A one-dimensional mixture of one Bose gas and two Fermi gases with contact repulsion

Spinless particles fill an infinite line, with ħ = 1, total density 1 and pair potentials λc δ(x − x′). We bound the ground-state energy per particle, E, at λ = 0.05, 0.2, 0.5 and 5.

Species | Density | Mass | c with A | c with B | c with C
A (boson) | 0.6 | 1 | 2 | 1 | 2
B (fermion) | 0.1 | 1 | 1 | – | 3
C (fermion) | 0.3 | 2 | 2 | 3 | –

Bounds on E and e(γ) are rounded outwards (lower ones down, upper ones up). Gaps come from the printed numbers.

A Lieb–Liniger gas of density n, inverse mass μ and coupling g has the energy density μn³e(γ)/2, with γ = g/(μn). Here e rises from γ at weak coupling to π²/3, and is enclosed from its integral equation, at the unrounded γ. The lowest state of any symmetry is bosonic, so this is a lower bound for any set of species that share μ and g. Split H into such pieces, where the μ's of those that hold a species add to at most its 1/mass, and the g's of those that hold a pair to at most its λc. The pieces' energies add to a lower bound. Like fermions never meet, so their coupling counts as ∞.

λ | Piece | n | μ | g | γ | e(γ) ≥ | Energy
0.05 | ABC | 1 | 0.074 | 0.05 | 0.676 | 0.4691 | 0.01736
0.05 | AC | 0.9 | 0.067 | 0.05 | 0.829 | 0.5525 | 0.01349
0.05 | BC | 0.4 | 0.029 | 0.1 | 8.62 | 2.202 | 0.00204
0.05 | B | 0.1 | 0.897 | ∞ | ∞ | 3.289 | 0.00148
0.05 | C | 0.3 | 0.33 | ∞ | ∞ | 3.289 | 0.01465
So E ≥ 0.0490.
0.2 | ABC | 1 | 0.22 | 0.2 | 0.909 | 0.5938 | 0.0653
0.2 | AC | 0.9 | 0.2 | 0.2 | 1.11 | 0.6923 | 0.0505
0.2 | BC | 0.4 | 0.072 | 0.4 | 13.9 | 2.526 | 0.0058
0.2 | B | 0.1 | 0.708 | ∞ | ∞ | 3.289 | 0.0012
0.2 | C | 0.3 | 0.008 | ∞ | ∞ | 3.289 | 0.0004
So E ≥ 0.123.
0.5 | ABC | 1 | 0.28 | 0.5 | 1.79 | 0.9733 | 0.1363
0.5 | AC | 0.9 | 0.217 | 0.43 | 2.20 | 1.118 | 0.0884
0.5 | A | 0.6 | 0.503 | 0.07 | 0.232 | 0.1880 | 0.0102
0.5 | B | 0.1 | 0.72 | ∞ | ∞ | 3.289 | 0.0012
0.5 | C | 0.3 | 0.003 | ∞ | ∞ | 3.289 | 0.0001
So E ≥ 0.236. Unused coupling: AC 0.07, BC 1.
5 | ABC | 1 | 0.44 | 5 | 11.4 | 2.398 | 0.5276
5 | AC | 0.9 | 0.056 | 1.1 | 21.8 | 2.764 | 0.0564
5 | A | 0.6 | 0.504 | 3.9 | 12.9 | 2.480 | 0.1350
5 | B | 0.1 | 0.56 | ∞ | ∞ | 3.289 | 0.0009
5 | C | 0.3 | 0.004 | ∞ | ∞ | 3.289 | 0.0002
So E ≥ 0.720. Unused coupling: AC 3.9, BC 10.

From above, a group of species shares one Lieb–Liniger wavefunction, with μ averaged over its particles and g over its pairs. Groups that overlap are independent, and add the mean field λc n n′ for each two of their species. Separate domains divide the line; n is then the density inside one, and its energy is weighted by its share.

λ | Group | Domain (share) | n | μ | g | γ | e(γ) ≤ | Energy
0.05 | A | 1 (1) | 0.6 | 1 | 0.1 | 0.167 | 0.1396 | 0.01508
0.05 | B | 1 (1) | 0.1 | 1 | ∞ | ∞ | 3.290 | 0.00165
0.05 | C | 1 (1) | 0.3 | 0.5 | ∞ | ∞ | 3.290 | 0.02221
Mean field adds 0.02550, so E ≤ 0.0645.
0.2 | A | 1 (1) | 0.6 | 1 | 0.4 | 0.667 | 0.4641 | 0.0501
0.2 | B | 1 (1) | 0.1 | 1 | ∞ | ∞ | 3.290 | 0.0016
0.2 | C | 1 (1) | 0.3 | 0.5 | ∞ | ∞ | 3.290 | 0.0222
Mean field adds 0.1020, so E ≤ 0.176.
0.5 | A | 1 (1) | 0.6 | 1 | 1 | 1.67 | 0.9284 | 0.1003
0.5 | BC | 1 (1) | 0.4 | 0.625 | ∞ | ∞ | 3.290 | 0.0658
Mean field adds 0.2100, so E ≤ 0.377.
5 | A | 1 (0.6) | 1 | 1 | 10 | 10.0 | 2.311 | 0.6933
5 | B | 2 (0.12) | 5/6 | 1 | ∞ | ∞ | 3.290 | 0.1142
5 | C | 3 (0.28) | 15/14 | 0.5 | ∞ | ∞ | 3.290 | 0.2833
So E ≤ 1.091.

Method | λ = 0.05 | λ = 0.2 | λ = 0.5 | λ = 5
E ≥, pieces of one species (0.09 s per λ) | 0.0389 | 0.073 | 0.124 | 0.307
E ≥, pieces of up to two species (0.05 s) | 0.0459 | 0.110 | 0.212 | 0.663
E ≥, pieces of up to three species (0.06 s) | 0.0490 | 0.123 | 0.236 | 0.720
E ≤, all independent | 0.0645 | 0.176 | 0.380 | 2.858
E ≤, one group | 1.3982 | 1.399 | 1.399 | 1.399
E ≤, all apart | 0.1790 | 0.317 | 0.483 | 1.091
E ≤, best grouping | 0.0645 | 0.176 | 0.377 | 1.091
best gap/upper bound | 24% | 30% | 37% | 34%